The anatomy of a DQG certificate for 1,4-azaborine (C₄H₆BN), (6e, 6o)

The model geometry is planar C2v, with these bond lengths in Å: B–C1, B–C4 1.52; C1–C2, C3–C4 1.35; C2–N, C3–N 1.36; B–H1 1.17; C1–H2, C4–H6 1.08; C2–H3, C3–H5 1.08; N–H4 1.01. Angles: C4–B–C1 113°, C2–C1–B 120°, H2–C1–B 124°, H3–C2–C1 124°. H is the Coulomb Hamiltonian of 6 electrons in the 6 natural orbitals of a ¹A₁ CASSCF/6-31G solution, with 18 inner orbitals (11 a₁, 7 b₂) kept full. This finite model is defined by its integrals in double precision, and its lower bounds say nothing about the continuum.

Orbitals (C2v labels; main atomic weights; outer means beyond the valence shells):
1 (b₁): π(C–N); N 2p 75%, C2/C3 2p 25%
2 (b₁): π(B–C, C–C); C1/C4 2p 59%, B 2p 18%
3 (a₂): π(C–C); C2/C3 2p 57%, C1/C4 2p 43%
4 (a₂): π*(C–C); C1/C4 2p 57%, C2/C3 2p 43%
5 (b₁): π*(C–C, C–N); C2/C3 2p 59%, N 2p 19%
6 (b₁): outer N p

The determinant Φ with occupations |222000⟩ lies at −234.0104 hartree. E is H's lowest singlet eigenvalue, in millihartree (mEh) from there, and −E will be called the correlation energy. Which spin and symmetry blocks of the D, Q and G conditions carry the lower bound, and which squares hold its slack?

Energy bounds are rounded outwards (lower ones down, upper ones up). The gaps and percentages that follow come from the printed numbers, except the channels' shares in Φ and Ψ, which are rounded to add up to 100%.

⟨H⟩ is linear in the one- and two-electron density matrices (the moments), so its minimum under conditions that every state obeys is a lower bound, here certified in interval arithmetic. The minimizing moments are called the optimum. With annihilators a, occupations n = a†a and their total N, ⟨B†B⟩ ≥ 0 for any linear combination B of monomials aa (D), a†a† (Q) or a†a (G). For aaa (T1) or a†aa (T2), the three-electron terms cancel in ⟨B†B + BB†⟩ ≥ 0. T2′ is ⟨B†B + CC†⟩ ≥ 0, where C is of type a†aa and B adds single annihilators to it. The moments are spin-invariant, and obey the sum rules ⟨X(N − 6)⟩ = ⟨XS_z⟩ = 0 for X = 1 or a†a. So the 6 electrons form 6 singlet and 9 triplet pairs, as do the 6 holes. The singlet operators are P(p,q) = (a_p↑a_q↓ + a_q↑a_p↓)/√2, P(p,p) = a_p↑a_p↓ and C(p,q) = (a†_p↑a_q↑ + a†_p↓a_q↓)/√2, and the triplets are represented by R(p,q) = a_p↑a_q↑ and M(p,q) = a†_p↑a_q↓. Each condition thus splits into a singlet and a triplet channel, which are matrices with a row for each operator.

Full CI (95 ¹A₁ functions) gives a state Ψ with the leading weights |222000⟩ 0.927, |211110⟩ 0.025, |220200⟩ 0.012, |202200⟩ 0.0099, |220020⟩ 0.0072, |022020⟩ 0.0042 and occupations 1.978, 1.943, 1.929, 0.076, 0.066, 0.008. Ψ proves E ≤ −60.3412 and is numerically exact, so a lower bound's gap to that is its own slack. DQG gives E ≥ −64.86 in 0.1 s, a gap of 4.5188 mEh, or 7.5% of the correlation energy.

The multipliers found write H − L = Σ w B†B, with L the bound and w ≥ 0 in mEh, up to the sum rules and the spin average. So in Φ the squares add up to −L = 64.86 mEh. These are the largest, with the leading terms of each normalized B (all such details are uncertified).
block | terms of B that annihilate Φ | its other terms | w | ⟨B†B⟩ in Φ | product
G singlet A₁ | 0.64 C(3,4) − 0.48 C(2,5) + 0.23 C(1,6) + … | −0.25 C(1,1) + 0.15 C(2,2) + 0.14 C(4,3) − 0.12 C(5,2) + 0.10 C(3,3) + … | 345 | 0.033 | 11.4
D singlet A₁ | 0.57 P(4,4) + 0.52 P(5,5) + 0.35 P(5,6) + … | 0.13 P(3,3) + 0.10 P(2,2) + 0.04 P(1,1) + … | 216 | 0.028 | 6.05
G triplet B₂ | 0.52 M(2,4) − 0.51 M(3,5) − 0.32 M(3,6) + … | −0.11 M(4,2) + 0.11 M(5,3) + 0.02 M(6,3) + … | 221 | 0.025 | 5.53
G singlet A₁ | 0.90 C(1,6) − 0.31 C(2,6) + 0.17 C(2,5) + … | 0.06 C(1,1) + 0.06 C(6,1) − 0.05 C(5,1) + 0.05 C(5,2) − 0.05 C(4,3) + … | 484 | 0.010 | 4.84
That is 43% of the sum.

In Ψ they add up to the gap, and the bound would be exact if every B annihilated Ψ. These are the largest there.
block | terms of B that annihilate Φ | its other terms | w | ⟨B†B⟩ in Ψ | product
G singlet B₂ | 0.43 C(2,3) − 0.43 C(4,5) − 0.39 C(4,6) + … | 0.04 C(4,2) + 0.03 C(5,3) − 0.02 C(4,1) | 447 | 0.0013 | 0.581
G singlet A₁ | 0.64 C(3,4) − 0.48 C(2,5) + 0.23 C(1,6) + … | −0.25 C(1,1) + 0.15 C(2,2) + 0.14 C(4,3) − 0.12 C(5,2) + 0.10 C(3,3) + … | 345 | 0.0015 | 0.518
Q singlet B₂ | 0.61 P†(1,4) − 0.58 P†(3,5) − 0.41 P†(1,3) + … | 0.07 P†(4,5) + 0.02 P†(4,6) | 217 | 0.0016 | 0.347
Q singlet B₂ | 0.76 P†(2,4) − 0.42 P†(1,3) − 0.34 P†(1,4) + … | 0.04 P†(4,5) + 0.01 P†(4,6) | 37.8 | 0.0081 | 0.306
That is 39% of the sum.

Each channel's share of those two sums, over all its squares before rounding, and the bound without it:
channel | rows | in Φ | in Ψ | E ≥ without it | factor on the gap
D singlet | 21 | 24% | 11% | −66.68 | ×1.40
D triplet | 15 | < 1% | 4% | −65.30 | ×1.10
Q singlet | 21 | 20% | 27% | −69.41 | ×2.01
Q triplet | 15 | < 1% | 7% | −65.89 | ×1.23
G singlet | 36 | 36% | 36% | −99.6 | ×8.69
G triplet | 36 | 20% | 15% | −68.63 | ×1.83

Without the G singlet, the optimum violates G, for example on orbitals 2 [π(B–C, C–C)], 3 [π(C–C)], 4 [π*(C–C)] and 5 [π*(C–C, C–N)]. Take B₁ = a†₄↑a₃↑, B₂ = a†₂↑a₅↑ and B₃ = a†₂↓a₅↓.
rounded mean of | Ψ | optimum
B₁†B₁ = n₃↑(1−n₄↑) = n₃↑ − n₃↑n₄↑ | 0.949 | 0.925
B₂†B₂ = (1−n₂↑)n₅↑ = n₅↑ − n₂↑n₅↑ | 0.014 | 0.044
B₃†B₃ = (1−n₂↓)n₅↓ = n₅↓ − n₂↓n₅↓ | 0.014 | 0.044
B₁†B₂ = a†₃↑a₄↑a†₂↑a₅↑ = −a†₂↑a†₃↑a₅↑a₄↑ | 0.027 | 0.184
B₁†B₃ = a†₃↑a₄↑a†₂↓a₅↓ = −a†₂↓a†₃↑a₅↓a₄↑ | 0.088 | 0.197
B₂†B₃ = a†₅↑a₂↑a†₂↓a₅↓ = −a†₂↓a†₅↑a₅↓a₂↑ | 0.005 | 0.000
For B = B₁ − 2B₂ − 2B₃, the last column gives ⟨B†B⟩ = 0.925 + 4×0.044 + 4×0.044 − 4×0.184 − 4×0.197 + 8×0.000 = −0.247, against 0.641 in Ψ.

Without the Q singlet, the optimum violates Q, for example on orbitals 2 [π(B–C, C–C)] and 4 [π*(C–C)]. Take B₁ = a†₄↑a†₄↓ and B₂ = a†₂↑a†₂↓.
rounded mean of | Ψ | optimum
B₁†B₁ = (1−n₄↑)(1−n₄↓) = 1 − n₄↑ − n₄↓ + n₄↑n₄↓ | 0.947 | 0.947
B₂†B₂ = (1−n₂↑)(1−n₂↓) = 1 − n₂↑ − n₂↓ + n₂↑n₂↓ | 0.015 | 0.010
B₁†B₂ = a₄↓a₄↑a†₂↑a†₂↓ = a†₂↑a†₂↓a₄↓a₄↑ | −0.099 | −0.129
In the last column the cross term's size exceeds the Cauchy–Schwarz limit √(0.947×0.010) = 0.097. For B = B₁ + 6B₂, ⟨B†B⟩ = 0.947 + 36×0.010 − 12×0.129 = −0.241, against 0.299 in Ψ.

Without the G triplet, the optimum violates G, for example on orbitals 2 [π(B–C, C–C)], 3 [π(C–C)], 4 [π*(C–C)] and 5 [π*(C–C, C–N)]. Take B₁ = a†₄↑a₂↓, B₂ = a†₅↑a₃↓ and B₃ = a†₂↑a₄↓.
rounded mean of | Ψ | optimum
B₁†B₁ = n₂↓(1−n₄↑) = n₂↓ − n₂↓n₄↑ | 0.953 | 0.954
B₂†B₂ = n₃↓(1−n₅↑) = n₃↓ − n₃↓n₅↑ | 0.948 | 0.951
B₃†B₃ = (1−n₂↑)n₄↓ = n₄↓ − n₂↑n₄↓ | 0.019 | 0.026
B₁†B₂ = a†₂↓a₄↑a†₅↑a₃↓ = −a†₂↓a†₅↑a₄↑a₃↓ | −0.017 | −0.008
B₁†B₃ = a†₂↓a₄↑a†₂↑a₄↓ = −a†₂↑a†₂↓a₄↓a₄↑ | 0.099 | 0.142
B₂†B₃ = a†₃↓a₅↑a†₂↑a₄↓ = a†₂↑a†₃↓a₅↑a₄↓ | −0.088 | −0.105
For B = B₁ − B₂ − 7B₃, the last column gives ⟨B†B⟩ = 0.954 + 0.951 + 49×0.026 + 2×0.008 − 14×0.142 − 14×0.105 = −0.263, against 0.248 in Ψ.

Without the D singlet, the optimum violates D, for example on orbitals 1 [π(C–N)] and 6 [outer N p]. Take B₁ = a₁↓a₁↑ and B₂ = a₆↓a₆↑.
rounded mean of | Ψ | optimum
B₁†B₁ = n₁↑n₁↓ | 0.9862 | 0.9829
B₂†B₂ = n₆↑n₆↓ | 0.0016 | 0.0008
B₁†B₂ = a†₁↑a†₁↓a₆↓a₆↑ | −0.0349 | −0.0520
In the last column the cross term's size exceeds the Cauchy–Schwarz limit √(0.9829×0.0008) = 0.0280. For B = B₁ + 13B₂, ⟨B†B⟩ = 0.9829 + 169×0.0008 − 26×0.0520 = −0.2339, against 0.3492 in Ψ.

Without the Q triplet, the optimum violates Q, for example on orbitals 2 [π(B–C, C–C)], 3 [π(C–C)], 4 [π*(C–C)] and 5 [π*(C–C, C–N)]. Take B₁ = a†₃↑a†₅↑ and B₂ = a†₂↑a†₄↑.
rounded mean of | Ψ | optimum
B₁†B₁ = (1−n₃↑)(1−n₅↑) = 1 − n₃↑ − n₅↑ + n₃↑n₅↑ | 0.0206 | 0.0184
B₂†B₂ = (1−n₂↑)(1−n₄↑) = 1 − n₂↑ − n₄↑ + n₂↑n₄↑ | 0.0127 | 0.0106
B₁†B₂ = a₅↑a₃↑a†₂↑a†₄↑ = a†₂↑a†₄↑a₅↑a₃↑ | 0.0149 | 0.0159
In the last column the cross term's size exceeds the Cauchy–Schwarz limit √(0.0184×0.0106) = 0.0140. For B = B₁ − B₂, ⟨B†B⟩ = 0.0184 + 0.0106 − 2×0.0159 = −0.0028, against 0.0035 in Ψ.

Dropping a single symmetry block of G gives these lower bounds, and factors on the gap.
symmetry | rows | singlet | triplet
A₁ | 20 | −96.2 (×7.94) | −67.33 (×1.55)
B₂ | 16 | −70.64 (×2.28) | −67.31 (×1.54)

Adding three-index channels to DQG, one at a time:
added | rows | E ≥ | gap closed | seconds
T1 doublet | 70 | −61.247 | 80% | 0.2
T1 quartet | 20 | −64.49 | 8.2% | 0.1
T2′ doublet | 222 | −60.4225 | 98% | 0.5
T2′ quartet | 90 | −61.251 | 80% | 0.1
all four | 402 | −60.4144 | 98% | 0.7